A strict-correlation bound on the ground state of three electrons hopping on 9 sites in a row

A finite lattice model has three spin-polarized electrons, at most one per site. The sites are at A 0, B 1, C 2, D 3, E 4, F 5, G 6, H 7, J 8. The Coulomb pair energy 36/r is rounded to w = 36, 18, 12, 9, 7, 6, 5, 5 at distances r = 1, 2, 3, 4, 5, 6, 7, 8. With n_i counting the particles on site i, the Hamiltonian is Ĥ = T + W, where W is the total repulsion and T hops with amplitude −t = −5 along the bonds AB, BC, CD, DE, EF, FG, GH, HJ. E₀ is its lowest eigenvalue.

Bounds are rounded outwards (lower ones down, upper ones up). Gaps come from the printed numbers.

The pair energies are
   B  C  D  E  F  G  H  J
A 36 18 12  9  7  6  5  5
B    36 18 12  9  7  6  5
C       36 18 12  9  7  6
D          36 18 12  9  7
E             36 18 12  9
F                36 18 12
G                   36 18
H                      36

Upper bounds. Without hopping, the best configuration (list of occupied sites) is AEJ, with repulsion 9 + 5 + 9 = 23, so E₀ ≤ 23. A trial vector from diagonalizing 84 states gives E₀ ≤ 7.32, with ⟨n⟩ = A 0.59, B 0.36, C 0.07, D 0.24, E 0.47, F 0.24, G 0.07, H 0.36, J 0.59 (rounding makes them total 2.99). Gaps are relative to the 15.68 that hopping gains.

Lower bounds. For any potential u, Ĥ = (T + Σ u_i n_i) + (W − Σ u_i n_i). The first part describes free fermions, and is at least the sum of its lowest filled levels, which are rounded down here. The second is classical, and is at least its minimum over the 84 configurations.
1. Take u = 0. The filled levels sum to −9.52 − 8.10 − 5.88 = −23.50. The classical minimum is 23, at AEJ. So E₀ ≥ −0.50 (gap 50%).
2. Take the mean field of the trial occupations, Σ_{j≠i} w_ij ⟨n_j⟩, rounded and shifted: u = (0, 13, 22, 18, 11, 18, 22, 13, 0). The filled levels sum to −1.83 − 1.83 + 6.05 = 2.39. The classical minimum is 37 − 53 = −16, at BDG (tied with CFH). So E₀ ≥ −13.61 (gap 133%).
3. Maximize over u, which is Kohn–Sham theory with the strictly correlated functional, and round: u = (0, 3, 7, 4, 4, 4, 7, 3, 0). The filled levels sum to −5.46 − 4.89 − 3.42 = −13.77. The classical minimum is 33 − 14 = 19, at ACG (tied with ADG, ADH, AEH, AEJ, BEJ, BFJ, CFJ and CGJ). So E₀ ≥ 5.23 (gap 13%).

Before u is rounded, mixtures of the free ground states and of the classical minima share one density, A 0.50, B 0.40, C 0.14, D 0.27, E 0.38, F 0.27, G 0.14, H 0.40, J 0.50 (uncertified). The determinant of the filled levels is itself a trial state, with energy at most 9.0. The gap of 2.09 has two sources: the trial vector lies 0.77 above step 3's sum of levels and 1.32 above its classical minimum. Eight of the vector's likeliest configurations are
configuration | repulsion W | Σu | W − Σu above its minimum | probability
AEJ | 9 + 5 + 9 = 23 | 4 | 0 | 0.150
AEH | 9 + 5 + 12 = 26 | 7 | 0 | 0.105
BEJ | 12 + 5 + 9 = 26 | 7 | 0 | 0.105
ADJ | 12 + 5 + 7 = 24 | 4 | 1 | 0.080
AFJ | 7 + 5 + 12 = 24 | 4 | 1 | 0.080
ADH | 12 + 5 + 9 = 26 | 7 | 0 | 0.071
BFJ | 9 + 5 + 12 = 26 | 7 | 0 | 0.071
BEH | 12 + 6 + 12 = 30 | 10 | 1 | 0.065

Changing the hopping, with u optimized anew and each gap relative to that hopping's gain:
t | E₀ ≥, with u = 0 | E₀ ≥, best u | E₀ ≤ | gap
1 | 18.3 | 21.051 | 21.358 | 19%
2 | 13.6 | 17.58 | 18.43 | 19%
5 | −0.5 | 5.23 | 7.32 | 13%
8 | −14.6 | −8.03 | −5.14 | 10%
20 | −71.0 | −63.51 | −58.75 | 5.8%
80 | −352.7 | −344.37 | −338.23 | 1.7%